Heat-bath dynamics of the paths of a 3-state Markov chain

A doubly infinite sequence of the letters a, b, c is a stationary Markov chain, whose transition matrix is [[2,1,1], [2,2,0], [2,1,1]]/4. At rate 1 each site is redrawn given all the others. Bound the generator's gap Δ in equilibrium.

All bounds are rounded outwards (lower ones down, upper ones up). The percentage width comes from the printed bounds, as does the percentage after “at least”, which is rounded down.

Minus the generator is H = Σhᵢ, with projectors hᵢ = 1 − (conditional average over site i). In each context, with a dot for that site, the odds of a:b:c are
2:1:1 in a·a c·a
2:2:1 in a·b c·b
2:0:1 in a·c c·c
1:1:0 in b·a
1:2:0 in b·b
Elsewhere its value is forced.
The moves connect all fillings of 2 or more sites, so only constants are invariant.

Path coupling gives Δ ≥ κ if a one-site difference between two copies always heals faster, by κ, than it spreads. The same update rule extends to forbidden configurations, so the copies may pass through those. The difference heals at rate 1, and spreads at the total variation by which it shifts a neighbour's law. When the site beyond is a, b, c, that is:
difference | left | right | worst total
a/b | 3/20, 1/6, 3/20 | 1/4, 4/15, 1/3 | 1/2
a/c | 1/4, 1/2, 1/4 | 0, 0, 0 | 1/2
b/c | 2/5, 2/3, 2/5 | 1/4, 4/15, 1/3 | 1
So κ = 1 − 1 = 0, which fails.

H² is H plus anticommutators, and only nearby ones can be negative. They obey {hᵢ,hⱼ} ≥ −c(hᵢ + hⱼ), with c the largest canonical correlation below 1 between the two sites, given the rest. The leading cases, one for each nonzero value:
context | joint weights | c²
a··a | [[4,2,2], [2,2,0], [2,1,1]] | 1/10
a··b | [[4,4,2], [2,4,0], [2,2,1]] | 9/100
a··c | [[4,0,2], [2,0,0], [2,0,1]] | 1/12
b··a | [[2,1,1], [2,2,0], [0,0,0]] | 1/6
b··b | [[2,2,1], [2,4,0], [0,0,0]] | 13/90
So c ≤ 0.409: H² ≥ (1 − 2c)H gives Δ ≥ 0.182.

The transfer matrix on a, b, c is [[2,1,1], [2,2,0], [2,1,1]]/4. From x(4x − 1)(x − 1) = 0 its top eigenvalue is 1, with left vector (3, 2, 1) and right (1, 1, 1). So P(aa) = 1/4, P(ab) = 1/8, P(ac) = 1/8, P(ba) = 1/6, P(bb) = 1/6, P(ca) = 1/12, P(cb) = 1/24, P(cc) = 1/24.

Upper bounds. A test function Σₓe^(ikx)uₓ gives Δ ≤ f/S, its Dirichlet form over its variance, per site. Below, [w] is 1 where the string w occurs and 0 elsewhere. For u = [b] − [c] at k = 0, f sums probability × rate × |change|² over one direction of each move that contributes: (b→a)a 1/6 × 1/2 × 1; (c→a)a 1/12 × 1/2 × 1; (c→a)b 1/24 × 2/5 × 1; (c→a)c 1/24 × 2/3 × 1; (c→b)a 1/12 × 1/4 × 4; (c→b)b 1/24 × 2/5 × 4; a(b→a)b 1/16 × 2/5 × 1; b(b→a)b 1/12 × 1/3 × 1; c(b→a)b 1/48 × 2/5 × 1. S is the Fourier sum of the covariances at all distances. The best few distinct bounds from each length of string, with k the best multiple of π/2 or π/3 for each u:
u | mean | covariance at distance 0, 1, … | k | S | f | Δ ≤
[b] | 1/3 | 2/9, 1/18, 1/72 | 0 | 10/27 | 131/720 | 393/800
[c] | 1/6 | 5/36, 1/72, 1/288 | 0 | 19/108 | 89/720 | 267/380
[a] − [b] | 1/6 | 29/36, 7/72, 7/288 | 0 | 115/108 | 101/144 | 303/460
[b] − [c] | 1/6 | 17/36, 5/36, 5/144 | 0 | 91/108 | 137/360 | 411/910
[ac] | 1/8 | 7/64, −1/64, 0 | 0 | 5/64 | 227/2880 | 227/225
[bb] | 1/6 | 5/36, 1/18, 1/72 | 0 | 31/108 | 73/360 | 219/310
[bba] | 1/12 | 11/144, −1/144, −1/144 | π/3 | 25/312 | 73/720 | 949/750
[bbb] | 1/12 | 11/144, 5/144, 1/72 | 0 | 79/432 | 41/240 | 369/395
Optimizing u on 2, 3, 4, 5, 6 sites (5, 13, 34, 89, 233 parameters, 0.3 s) gives Δ ≤ 0.4437, 0.44258, 0.44253, 0.44253, 0.44253 at k = 0.

Lower bounds. Let εₘ be the least nonzero level of m consecutive terms with the worst fixed boundary. Terms more than 1 apart commute, so their products are ≥ 0, and ‖h‖ ≤ 1. Squaring the block and adding its translates, as Knabe did, then gives Δ ≥ (mεₘ − 1)/(m − 1). Gosset and Mozgunov's weights j(m + 1 − j) on the terms give (28/27)(ε₆ − 3/28) at m = 6. A semidefinite program also finds a γ for which H² − γH splits into positive m-term pieces and positive distant products, so Δ ≥ γ.
m | largest matrix | εₘ ≥ | that boundary | Knabe | Gosset–Mozgunov | unknowns in the program | γ | seconds
2 | 8 | 0.5917 | b…a | 0.1834 | 0.1834 | 16 | 0.429 | 0.05
3 | 21 | 0.5226 | b…a | 0.2839 | 0.309 | 155 | 0.4414 | 0.08
4 | 55 | 0.4927 | b…a | 0.3236 | 0.348 | 1180 | 0.44241 | 0.7
5 | 144 | 0.4771 | b…a | 0.346 | 0.365 | – | not run | 0.05
6 | 377 | 0.4680 | b…a | 0.3616 | 0.374 | – | not run | 0.4

So 0.44241 ≤ Δ ≤ 0.44253, a width of 0.027% of the upper bound. The level ε₆ exceeds Δ by at least 5.7%.